Heat-bath dynamics of sequences of 4 letters with forbidden neighbours

Each site of an infinite chain holds one of a, b, c, d. There may be no string bc, bd, cb, cc, db or dd. A configuration's weight has a factor 3 for each b, 3 for each c and 3 for each d. At rate 1 each site is redrawn given all the others. Bound the generator's gap Δ in equilibrium.

All bounds are rounded outwards (lower ones down, upper ones up). The percentage width comes from the printed bounds, as does the percentage after “at least”, which is rounded down.

Minus the generator is H = Σhᵢ, with projectors hᵢ = 1 − (conditional average over site i). In each context, with a dot for that site, the odds of a:b:c:d are
1:3:3:3 in a·a
1:3:0:0 in a·b b·a b·b
1:0:0:3 in a·c c·a c·c
1:0:3:0 in a·d d·a d·d
Elsewhere its value is forced.
The moves connect all fillings of 2 or more sites, so only constants are invariant.

Path coupling gives Δ ≥ κ if a one-site difference between two copies always heals faster, by κ, than it spreads. The same update rule extends to forbidden configurations, so the copies may pass through those. The difference heals at rate 1, and spreads at the total variation by which it shifts a neighbour's law. When the site beyond is a, b, c, d, that is:
difference | either side | worst total
a/b | 3/5, 0, 3/4, 3/4 | 3/2
a/c | 3/5, 3/4, 0, 3/4 | 3/2
a/d | 3/5, 3/4, 3/4, 0 | 3/2
b/c | 3/4, 3/4, 3/4, 0 | 3/2
b/d | 3/4, 3/4, 0, 3/4 | 3/2
c/d | 3/4, 0, 3/4, 3/4 | 3/2
So κ = 1 − 3/2 = −1/2, which fails.

H² is H plus anticommutators, and only nearby ones can be negative. They obey {hᵢ,hⱼ} ≥ −c(hᵢ + hⱼ), with c the largest canonical correlation below 1 between the two sites, given the rest. The leading cases, one for each nonzero value:
context | joint weights | c²
a··a | [[1,3,3,3], [3,9,0,0], [3,0,0,9], [3,0,9,0]] | (400x − 9)(16x − 9)² = 0, x = 9/16
a··b | [[1,3,0,0], [3,9,0,0], [3,0,0,0], [3,0,0,0]] | 9/20
So c ≤ 3/4: H² ≥ (1 − 2c)H has coefficient −1/2 and fails.

The transfer matrix on a, b, c, d is [[1,3,3,3], [1,3,0,0], [1,0,0,3], [1,0,3,0]]. From (x + 3)(x − 3)(x² − 4x − 6) = 0 its top eigenvalue is 2 + √10, with left vector (1, 1.387, 1.387, 1.387) and right (1, 0.4625, 0.4625, 0.4625). Unrounded, these give P(aa) = 0.0662, P(ab) = 0.0919, P(ac) = 0.0919, P(ad) = 0.0919, P(ba) = 0.0919, P(bb) = 0.127, P(ca) = 0.0919, P(cd) = 0.127, P(da) = 0.0919, P(dc) = 0.127, which add up to 1 before rounding.

Upper bounds. A test function Σₓe^(ikx)uₓ gives Δ ≤ f/S, its Dirichlet form over its variance, per site. Below, [w] is 1 where the string w occurs and 0 elsewhere. For u = [c] − [d] at k = π, f sums probability × rate × |change|² over one direction of each move that contributes: a(c→a)a 0.03849 × 1/10 × 1; a(c→a)d 0.05340 × 1/4 × 1; a(c→b)a 0.03849 × 3/10 × 1; a(d→a)a 0.03849 × 1/10 × 1; a(d→a)c 0.05340 × 1/4 × 1; a(d→b)a 0.03849 × 3/10 × 1; a(d→c)a 0.03849 × 3/10 × 4; c(d→a) 0.1275 × 1/4 × 1; d(c→a) 0.1275 × 1/4 × 1. S is the Fourier sum of the covariances at all distances, and both come from unrounded values. The best few distinct bounds from each length of string, with k the best multiple of π/2 or π/3 for each u:
u | mean | covariance at distance 0, 1, … | k | S | f | Δ ≤
[b] | 0.219 | 0.171, 0.0794, 0.0507 | 0 | 0.568 | 0.0722 | 0.128
[c] | 0.219 | 0.171, −0.0481, 0.0507 | π | 0.463 | 0.0722 | 0.156
[b] − [c] | 0 | 0.439, 0.127, 0.148 | 0 | 1.27 | 0.167 | 0.132
[c] − [d] | 0 | 0.439, −0.255, 0.148 | π | 1.656 | 0.1674 | 0.102
[bb] | 0.127 | 0.111, 0.0578, 0.0268 | 0 | 0.361 | 0.101 | 0.280
[cd] | 0.127 | 0.111, −0.0163, 0.0268 | π | 0.2507 | 0.06374 | 0.255
Optimizing u on 2, 3, 4, 5 sites (6, 18, 48, 132 parameters, 0.08 s) gives Δ ≤ 0.101, 0.0849, 0.0837, 0.0834 at k = 0.

Lower bounds. Let εₘ be the least nonzero level of m consecutive terms with the worst fixed boundary. Terms more than 1 apart commute, so their products are ≥ 0, and ‖h‖ ≤ 1. Squaring the block and adding its translates, as Knabe did, then gives Δ ≥ (mεₘ − 1)/(m − 1), which no length below makes positive. A semidefinite program also finds a γ for which H² − γH splits into positive m-term pieces and positive distant products, so Δ ≥ γ.
m | largest matrix | εₘ ≥ | that boundary | unknowns in the program | γ | seconds
2 | 10 | 1/4 | a…a | 15 | fails (≈ −0.50) | 0.02
3 | 28 | 0.1781 | a…a | 171 | fails (≈ −0.011) | 0.05
4 | 76 | 0.1435 | a…a | 1449 | 0.0660 | 1
5 | 208 | 0.1282 | a…a | – | not run | 0.06

So 0.0660 ≤ Δ ≤ 0.0834, a width of 21% of the upper bound. The level ε₅ exceeds Δ by at least 53%.